Exactly solvable pieces for the spin-3/2 Heisenberg model on the breathing kagome lattice, J = (1, 1/3)

Spins 3/2 sit on the infinite breathing kagome lattice. Its 2D cell has three sites (A1 to A3), and A2(1,−1) is A2 shifted by (1,−1) cells. Each cell's six bonds form two symmetry classes:
class 1, J₁ = 1: A1–A2, A1–A3, A2–A3 (making triangles)
class 2, J₂ = 1/3: A1–A2(1,−1), A1–A3(0,−1), A2–A3(−1,0) (making triangles)
H = Σ J Sᵢ·Sⱼ counts each bond once, with ħ = 1. Bound the ground-state energy per site, e.

Decimal bounds are rounded outwards (lower ones down, upper ones up). Gaps and percentages come from the printed numbers.

Let cₖ be the mean of ⟨S·S⟩ over class k. The classes have 1 and 1 bonds per site, so e = c₁ + (1/3)c₂. An operator inequality on a small piece, averaged over its symmetry copies, constrains c₁ and c₂ in any state. Minimizing e under such constraints gives a lower bound. A piece's sites are numbered as listed, and a sum of spins shares its letter with its quantum number.

Single bonds allow −15/4 ≤ c₁, c₂ ≤ 9/4, so e ≥ −5, with the optimum c = (−15/4, −15/4).

Stars.
(a) On the two-arm star {A1, A2, A3}, K = S₂+S₃ and T = S₁+K give S₁·K = (1/2)T(T+1) − (1/2)K(K+1) − 15/8, with minimum −6 at (K, T) = (3, 3/2) (next −9/2 at (2, 1/2), then −7/2 at (3, 5/2)). Its two bonds of class 1 give 2c₁ ≥ −6, which the last optimum's −15/2 violates.
(b) On the three-arm star {A1, A2, A3, A3(0,−1)}, K = S₂+S₃+S₄ and T = S₁+K give S₁·K = (1/2)T(T+1) − (1/2)K(K+1) − 15/8, with minimum −33/4 at (K, T) = (9/2, 3) (next −27/4 at (7/2, 2), then −21/4 at (5/2, 1)). Its bonds 1–2, 1–3 (class 1) and 1–4 (class 2) give 2c₁ + c₂ ≥ −33/4, which the last optimum's −45/4 violates.
By (a) and (b), e = (1/6)(2c₁) + (1/3)(2c₁ + c₂) ≥ −1 − 11/4 = −15/4, now at c = (−3, −9/4).

Simplices.
(c) On the triangle {A1, A3(0,−1), A2(1,−1)}, T = S₁+S₂+S₃ gives S₁·S₂ + S₁·S₃ + S₂·S₃ = (1/2)T(T+1) − 45/8, with minimum −21/4 at T = 1/2 (next −15/4 at 3/2, then −5/4 at 5/2). Its three bonds of class 2 give 3c₂ ≥ −21/4, which the last optimum's −27/4 violates.
(d) The triangle {A1, A2, A3} has the levels of (c). Its three bonds of class 1 give 3c₁ ≥ −21/4, which the last optimum's −9 violates.
By (c) and (d), e = (1/9)(3c₂) + (1/3)(3c₁) ≥ −7/12 − 7/4 = −7/3, now at c = (−7/4, −7/4).

Pieces with weighted inner bonds.
(e) On the bow tie {A1, A2, A3, A3(0,−1), A2(1,−1)}, K = S₂+S₃, L = S₄+S₅, M = K+L and T = S₁+M give 4S₁·M + 3S₄·S₅ + 3S₂·S₃ = 2T(T+1) − 2M(M+1) + (3/2)L(L+1) + (3/2)K(K+1) − 30, with minimum −69/2 at (K, L, M, T) = (1, 1, 2, 1/2), (1, 2, 3, 3/2) and (2, 2, 4, 5/2) (next −63/2), up to swapping like groups of sites. Its bonds 1–2, 1–3, 2–3 (class 1) and 1–4, 1–5, 4–5 (class 2), counted with their weights, give 11c₁ + 11c₂ ≥ −69/2, which the last optimum's −77/2 violates.
By (d) and (e), e = (2/9)(3c₁) + (1/33)(11c₁ + 11c₂) ≥ −7/6 − 23/22 = −73/33, now at c = (−7/4, −61/44).

Trial states give upper bounds.
Point the spins in a plane, with A1 at 0°, A2 at 120°, A3 at 240° in every cell. Then c₁ = (9/4)cos 120° and c₂ = (9/4)cos 120°, so e ≤ −3/2 = −1.5.
Or isolate the triangle {A1, A2, A3}, repeated in every cell. Rotation-averaged ground states make all other bonds vanish. On {A1, A2, A3}, the levels are those of (c). So e ≤ (−21/4)/3 = −7/4 = −1.75.

Each row keeps the pieces above it, except in the last column. Gaps run from the exact fractions above to the −7/4 of the product of pieces, relative to its magnitude.
pieces added | inequalities kept for these pieces (the strongest for each left side) | e ≥ | gap | e ≥ from these and single bonds
single bonds | 4 | −5.0000 | 186% | −5.0000
stars | 5 | −3.7500 | 114% | −3.7500
simplices | 2 | −2.3334 | 33% | −2.3334
pieces with weighted inner bonds | 44 | −2.2122 | 26% | −2.3455
The last column also rests on:
  5c₁ ≥ −39/4, from weights 2 (1–2, 1–3) and 1 (2–3) on the triangle {A1, A2, A3}
  for pieces with weighted inner bonds, e = (2/15)(5c₁) + (1/33)(11c₁ + 11c₂) ≥ −13/10 − 23/22 = −129/55
Of the inequalities kept in all rows together, 45 aren't printed above, as no bound in the table needs them.

So −2.2122 ≤ e ≤ −1.7500. The product of pieces, with c = (−7/4, 0), leaves slack 0 in (d) and 61/4 in (e). Multiplied by 2/9 and 1/33, that is 0% and 100% of the gap of 61/132. With e ≤ −7/4, single bonds and the lettered inequalities force −1.750 ≤ c₁ ≤ −1.166; −1.750 ≤ c₂ ≤ 0.000.

Varying J₂ alone needs no new inequality. The bound is then a broken line:
J₂ | optimal c | e ≥
0 to 1 | (−7/4, −61/44) | −7/4 − (61/44)J₂
1 to 2 | (−61/44, −7/4) | −61/44 − (7/4)J₂